The ground-state spin of spins 1 on a ring of 3 linked tetrahedra

All 12 sites have spin s = 1. H = Σ J Sᵢ·Sⱼ over 21 bonds:
J = 3 on 1–2, 1–3, 1–4, 2–3, 2–4, 3–4, 5–6, 5–7, 5–8, 6–7, 6–8, 7–8, 9–10, 9–11, 9–12, 10–11, 10–12, 11–12
J = 1 on 1–12, 4–5, 8–9
Without diagonalizing, which total spin from 0 to 12 has the least energy E(S)? M is the total Sᶻ.

Bounds are rounded outwards (lower ones down, upper ones up). Differences and the percentage come from the printed bounds.

Lieb–Mattis fails on the loop 1–2–3–1, with its 3 antiferromagnetic bonds. A best collinear state turns 2, 3, 5, 6, 9, 12 down and frustrates 1–4, 2–3, 5–6, 7–8, 9–12, 10–11, for an energy −57 + 2×18 = −21 and |M| = 0.

S(A) sums the spins on the sites A, and a ⊗ b → c gives the sizes of two spins and of their sum. In a coupled state Sᵢ acts as gᵢS(A) (projection theorem), with g = 1 at first. Joining A to B adds the energy K times the product S(A)·S(B), where K = Σ J gᵢgⱼ over the bonds between them:
  S₉ with S₁₁, 1 ⊗ 1 → 0: product (0 − 2 − 2)/2 = −2, K = 3, energy −6.
  S₂ with S₄, 1 ⊗ 1 → 0: product (0 − 2 − 2)/2 = −2, K = 3, energy −6.
  S₆ with S₈, 1 ⊗ 1 → 0: product (0 − 2 − 2)/2 = −2, K = 3, energy −6.
  S₁₀ with S₁₂, 1 ⊗ 1 → 0: product (0 − 2 − 2)/2 = −2, K = 3, energy −6.
  S₁ with S₃, 1 ⊗ 1 → 0: product (0 − 2 − 2)/2 = −2, K = 3, energy −6.
  S₅ with S₇, 1 ⊗ 1 → 0: product (0 − 2 − 2)/2 = −2, K = 3, energy −6.
So min E ≤ −6×6 = −36, with S = 0. A matrix-product state certifies E(0) ≤ −36.894. Any sector with a lower bound above that is out.

Split H − 3M into solvable pieces, whose minima add up to a lower bound. M′ is a piece's own M:
  S₁·S₁₂ is least at 1 ⊗ 1 → 0: −2; likewise S₄·S₅ and S₈·S₉
  1.5 S(1,2,3,4)² − 3M′ is least at spin 0: 1.5×0 − 3×0 = 0; likewise S(5,6,7,8)² and S(9,10,11,12)²
The pieces' fields total 3 on every site. Subtract the squares' s(s+1) terms, 36. The sum is −3×2 − 36 = −42, so at M = S, E(S) ≥ −42 + 3S. That reaches −36.894 at S ≈ 1.70, and excludes S ≥ 2.

A moment bound minimizes ⟨H⟩ requiring only ⟨O†O⟩ ≥ 0 for spin polynomials O of a given degree (at degree 3, scalars and vectors on connected sites), and that S² acts as S(S+1) in the moments used. Optimality adds two facts about a sector's lowest state: ⟨[H, Sᵢ·Sⱼ×Sₖ]⟩ = 0, and ⟨[O, [H, O]]⟩ ≥ 0 for O = Σ c Sᵢ·Sⱼ. Certified bounds on E(S) (costs are for S = 0), with a dash where one wasn't run:
S | multiplets | degree 1 (9 moments, <0.1 s) ≥ | degree 2 (176, 0.1 s) ≥ | + optimality (176, 0.2 s) ≥ | + degree 3 (628, 0.7 s) ≥ | trial ≤
0 | 4213 | −42.001 | −37.303 | −37.168 | −36.900 | −36.894
1 | 11,298 | −41.001 | −36.010 | −35.921 | −35.527 | −35.022
2 | 15,026 | −39.001 | −33.503 | – | – | –
The spins not listed are already excluded.

Degree 1 removes none; degree 2 removes S = 1. E(0) is enclosed to 0.006 (0.016% of 36.894). So the ground state has S = 0, as the collinear state suggests. The lowest level of another spin lies between −35.527 + 36.894 = 1.367 and −35.022 + 36.9 = 1.878 higher.

Uncertified, symmetrized ⟨Sᵢ·Sⱼ⟩ at S = 0 in the last relaxation (trial state in brackets), for one bond of each symmetry class: −0.05 (0.00) on 1–2, −1.78 (−1.88) on 1–4, −0.67 (−0.66) on 1–12, −1.90 (−2.00) on 2–3.